Bounds on the charge gap of a 2×5 ladder in the Hubbard model

The 10 sites have one orbital each, and the 13 bonds are 1–2–3–4–5, 6–7–8–9–10, 1–6, 2–7, 3–8, 4–9 and 5–10. The Hamiltonian is H = −t Σ hᵢⱼ + U Σ nᵢ↑nᵢ↓, where hᵢⱼ = Σσ (c†ᵢσ cⱼσ + h.c.) hops along a bond. Here t = 1 and U = 6, so energies are in units of t.

E(N) is the lowest energy of this finite lattice model with N electrons and any spin. We bound Δ = E(11) + E(9) − 2E(10).

Bounds are rounded outwards (lower ones down, upper ones up). Differences and percentages come from the printed numbers.

The one-electron levels are ±2.732, ±2, ±1, ±0.732 and 0 (twice), so 10 free electrons leave an open shell, with two in the two orbitals at 0. The graph is bipartite, so particle–hole symmetry gives E(11) = E(9) + 6.

energy | N = 9 | N = 10 | N = 11 | second difference
free electrons | −12.928 | −12.928 | −12.928 | 0.000
least interaction energy | 0 | 0 | 6 | 6
best determinant found (upper bounds) | −4.872 | −4.016 | 1.128 | 4.288
Lanczos vector (upper bounds) | −6.145 | −4.859 | −0.145 | 3.428

The Lanczos vectors have spins 1/2, 0 and 1/2. To prove Δ > 0, lower bounds on E(9) and E(11) must add up to more than 2×(−4.859) = −9.718. For each N we minimize ⟨H⟩ over moments for which ⟨A†B⟩ is a positive semidefinite matrix and ⟨A†(Σnᵢ − N)⟩ = 0, averaging over the four permutations of the sites that preserve H, and verify the dual solution in interval arithmetic. For N = 9 and 11 every multiplet has a member with total Sᶻ = ½, so that is fixed too. Rung 0 draws A and B from 1, cᵢσ, nᵢ, nᵢ↑nᵢ↓, cᵢ↑cᵢ↓ and the spins Sᵢ, and each later rung adds a family, all together with adjoints, spin-rotated images and i ↔ j.

rung | added | most moments | seconds | E(9) ≥ | E(10) ≥ | E(11) ≥ | Δ ≥ | Δ ≤
0 | – | 183 | 0.3 | −12.929 | −12.929 | −6.929 | −10.140 | 19.568
1 | nᵢ↓cᵢ↑ on the 10 sites | 259 | 0.3 | −8.115 | −6.178 | −2.115 | −0.512 | 6.066
2 | Sᶻᵢcⱼ↑ + S⁻ᵢcⱼ↓ on the 13 bonds | 645 | 1.6 | −7.230 | −5.440 | −1.230 | 1.258 | 4.590
3 | Sᶻᵢcₖ↑ + S⁻ᵢcₖ↓ on the 14 pairs i, k two bonds apart | 1378 | 6.2 | −6.948 | −5.149 | −0.948 | 1.822 | 4.008
4 | S⁺ᵢcⱼ↓ on the 13 bonds | 2232 | 27 | −6.935 | −5.149 | −0.935 | 1.848 | 4.008
5 | nᵢcⱼ↑ on the 13 bonds | 3266 | 72 | −6.863 | −5.141 | −0.863 | 1.992 | 3.992
6 | c†ᵢσ cⱼσ′ and cᵢσ cⱼσ′ on the 13 bonds | 3701 | 90 | −6.863 | −5.138 | −0.863 | 1.992 | 3.986
7 | three-site density matrices, ρ ⪰ 0 on the 22 connected triples | 4176 | 115 | −6.829 | −5.133 | −0.829 | 2.060 | 3.976

Rung 2 is the first to prove Δ > 0. By the last, 10 electrons are favoured over both 9 and 11 for every chemical potential between −4.859 + 6.829 = 1.970 and −0.829 + 4.859 = 4.030. Rung 3 shows that the determinants' 4.288 is too high. The last brackets on the three energies are 0.684, 0.274 and 0.684 wide, which makes that on Δ 1.916 wide, or 56% of the trial states' |Δ|.

Rung 4 gives these bounds when it is told less about the sector.

rung 4 with | E(9) ≥ | E(10) ≥ | E(11) ≥ | Δ ≥ | Δ ≤
no condition on Sᶻ | −6.974 | −5.149 | −0.974 | 1.770 | 4.008
only ⟨Σnᵢ⟩ = N | −6.974 | −5.149 | −0.974 | 1.770 | 4.008

These are some of the last rung's uncertified moments, with the symmetry-averaged trial states' in brackets.

moment | N = 9 | N = 10 | N = 11
⟨n₁⟩ | 0.933 (0.917) | 1.000 (1.000) | 1.067 (1.083)
⟨n₂⟩ | 0.888 (0.890) | 1.000 (1.000) | 1.112 (1.109)
⟨n₃⟩ | 0.858 (0.885) | 1.000 (1.000) | 1.142 (1.115)
Σ⟨nᵢ↑nᵢ↓⟩ | 0.468 (0.504) | 0.630 (0.604) | 1.468 (1.504)

Around other electron numbers, rung 4 gives:

N | E(N) ≥ | E(N) ≤ | Δ ≥ | trial Δ | Δ ≤
6 | −9.146 | −8.735 | – | – | –
7 | −8.777 | −8.211 | −0.826 | 0.195 | 1.327
8 | −8.102 | −7.492 | −0.728 | 0.628 | 1.848
9 | −6.935 | −6.145 | −0.961 | −0.061 | 1.519
10 | −5.149 | −4.859 | 1.848 | 3.428 | 4.008
11 | −0.935 | −0.145 | −0.961 | −0.061 | 1.519
12 | 3.898 | 4.508 | −0.728 | 0.628 | 1.848
13 | 9.223 | 9.789 | −0.826 | 0.195 | 1.327
14 | 14.854 | 15.265 | – | – | –